The order of the low levels of F₂¹⁶⁺ at R = 0.8 bohr

Two electrons move in the continuum around fixed nuclei: F(1) and F(2) are a distance R apart, where R = 0.8. In atomic units Ĥ = h₁ + h₂ + 1/r₁₂, with h = −∇²/2 − 9/r_F(1) − 9/r_F(2). Energies omit the nuclear repulsion, 81/0.8 = 101.25. The point group is D∞h, of whose rotations about the z axis only multiples of 45° are used to sort the states. Levels are numbered 1¹Σg⁺, 2¹Σg⁺, … in each sector. How much of their order can be proved?

Bounds are rounded outwards (lower ones down, upper ones up). Gaps come from the printed numbers.

The states of h below −7.23 are counted by the eigenvalues above 1 of its Birman–Schwinger kernel. Expanding that in 1300 Sturmians, with a bound on the rest, shows that eigenvalue number 32 is at most 0.983, so there are only 31: 6×σg + 5×σu + 4×πu + 2×πg + 2×δg + δu + φu. Gaussian orbitals |i⟩ approximate those, and πu + 2×σg + πg + 2×σu more allow for correlation. Bounds on their residuals prove h ≥ Σ eᵢ|i⟩⟨i| − 7.23(1 − P), where P projects on all 39. These are the main ones used below, with their radius about the centre of charge and their e:

orbital | √⟨r²⟩ | e
1σg | 0.431 | −52.209
1σu | 0.439 | −51.575
2σg | 0.433 | −24.860
1πu | 0.577 | −22.111
3σg | 0.81 | −18.699
1πg | 0.68 | −18.060
2σu | 0.86 | −17.672

Without repulsion a configuration has its bare energy, the sum of its e. A state with an electron outside P is only known to lie above −52.209 − 7.23 = −59.439, a ceiling on every bound from these orbitals. Bazley's projection restores part of the repulsion: by Cauchy–Schwarz, 1/r₁₂ is at least the operator that is (Q r₁₂ Q)⁻¹ on a set Q of configurations and 0 elsewhere, so that replacement lowers every level. Here Q holds all 1521 products, and the true Ĥ in the same space gives upper bounds (6.9 s). Each gap is relative to the level's distance below the one-electron ion at −52.137.

level | leading configuration (uncertified) | its bare energy | lower | upper | gap
1¹Σg⁺ | (1σg)² 65% | −52.209 − 52.209 = −104.418 | −102.621 | −102.458 | 0.32%
1³Σu⁺ | 1σg 1σu over 99% | −52.209 − 51.575 = −103.784 | −102.505 | −102.353 | 0.30%
1¹Σu⁺ | 1σg 1σu over 99% | −52.209 − 51.575 = −103.784 | −98.908 | −98.174 | 1.6%
2¹Σg⁺ | (1σu)² 65% | −51.575 − 51.575 = −103.150 | −98.786 | −98.063 | 1.6%
1³Σg⁺ | 1σg 2σg over 99% | −52.209 − 24.860 = −77.069 | −75.118 | −74.992 | 0.55%
3¹Σg⁺ | 1σg 2σg 99% | −52.209 − 24.860 = −77.069 | −74.804 | −74.550 | 1.1%
2³Σu⁺ | 1σu 2σg over 99% | −51.575 − 24.860 = −76.435 | −74.488 | −74.356 | 0.59%
2¹Σu⁺ | 1σu 2σg 99% | −51.575 − 24.860 = −76.435 | −74.209 | −73.972 | 1.1%
1³Πu | 1σg 1πu 98% | −52.209 − 22.111 = −74.320 | −72.677 | −72.569 | 0.53%
1¹Πu | 1σg 1πu 97% | −52.209 − 22.111 = −74.320 | −72.562 | −72.417 | 0.71%
1³Πg | 1σu 1πu 97% | −51.575 − 22.111 = −73.686 | −72.041 | −71.931 | 0.56%
1¹Πg | 1σu 1πu 96% | −51.575 − 22.111 = −73.686 | −71.991 | −71.857 | 0.68%
2³Σg⁺ | 1σg 3σg 92% | −52.209 − 18.699 = −70.908 | −69.623 | −69.526 | 0.56%
4¹Σg⁺ | 1σg 3σg 88% | −52.209 − 18.699 = −70.908 | −69.550 | −69.432 | 0.68%
3¹Σu⁺ | 1σu 3σg 63% | −51.575 − 18.699 = −70.274 | −69.179 | −69.086 | 0.55%
3³Σu⁺ | 1σu 3σg 67% | −51.575 − 18.699 = −70.274 | −69.161 | −69.066 | 0.56%
2³Πg | 1σg 1πg 97% | −52.209 − 18.060 = −70.269 | −68.602 | −68.456 | 0.89%
2¹Πg | 1σg 1πg 95% | −52.209 − 18.060 = −70.269 | −68.456 | −68.228 | 1.4%
4³Σu⁺ | 1σg 2σu 67% | −52.209 − 17.672 = −69.881 | −68.169 | −68.044 | 0.79%

The same calculation puts every other level at −67.993 or above, so exactly 7·1 + 3·2 + 6·3 + 3·6 = 49 states lie lower, counting each level's spin and spatial degeneracy. The proved order is {1¹Σg⁺, 1³Σu⁺} < {1¹Σu⁺, 2¹Σg⁺} < 1³Σg⁺ < 3¹Σg⁺ < 2³Σu⁺ < 2¹Σu⁺ < 1³Πu < 1¹Πu < {1³Πg, 1¹Πg} < {2³Σg⁺, 4¹Σg⁺} < {3¹Σu⁺, 3³Σu⁺} < {2³Πg, 2¹Πg} < 4³Σu⁺, with overlapping enclosures in braces.

Separate Temple–Lehmann bounds with correlated Gaussians narrow 1¹Σg⁺ to [−102.461891, −102.461841], 1³Σu⁺ to [−102.3564256, −102.3563986], 1¹Σu⁺ to [−98.1933087, −98.1932619] and 2¹Σg⁺ to [−98.082179, −98.082124]. That sharpens the order to 1¹Σg⁺ < 1³Σu⁺ < 1¹Σu⁺ < 2¹Σg⁺ < 1³Σg⁺ < 3¹Σg⁺ < 2³Σu⁺ < 2¹Σu⁺ < 1³Πu < 1¹Πu < {1³Πg, 1¹Πg} < {2³Σg⁺, 4¹Σg⁺} < {3¹Σu⁺, 3³Σu⁺} < {2³Πg, 2¹Πg} < 4³Σu⁺.

Where one configuration makes up at least half of both a triplet and a singlet of the same symmetry, the best of these enclosures test Hund's rule. The means are those of the pure configuration in each spin:

configuration | levels | ⟨r₁₂⟩ | ⟨1/r₁₂⟩ | singlet − triplet | lower level
1σg 1σu | 1³Σu⁺, 1¹Σu⁺ | 0.812, 0.244 | 1.28, 5.61 | [4.1630899, 4.1631637] | triplet
1σg 2σg | 1³Σg⁺, 3¹Σg⁺ | 0.574, 0.553 | 2.03, 2.50 | [0.188, 0.568] | triplet
1σu 2σg | 2³Σu⁺, 2¹Σu⁺ | 0.589, 0.550 | 2.03, 2.45 | [0.147, 0.516] | triplet
1σg 1πu | 1³Πu, 1¹Πu | 0.684, 0.654 | 1.75, 1.96 | [0.007, 0.260] | triplet
1σu 1πu | 1³Πg, 1¹Πg | 0.677, 0.670 | 1.77, 1.92 | [−0.060, 0.184] | undecided
1σg 3σg | 2³Σg⁺, 4¹Σg⁺ | 0.852, 0.841 | 1.46, 1.67 | [−0.024, 0.191] | undecided
1σu 3σg | 3³Σu⁺, 3¹Σu⁺ | 0.853, 0.844 | 1.48, 1.65 | [−0.113, 0.075] | undecided
1σg 1πg | 2³Πg, 2¹Πg | 0.741, 0.730 | 1.71, 1.92 | [0.000, 0.374] | undecided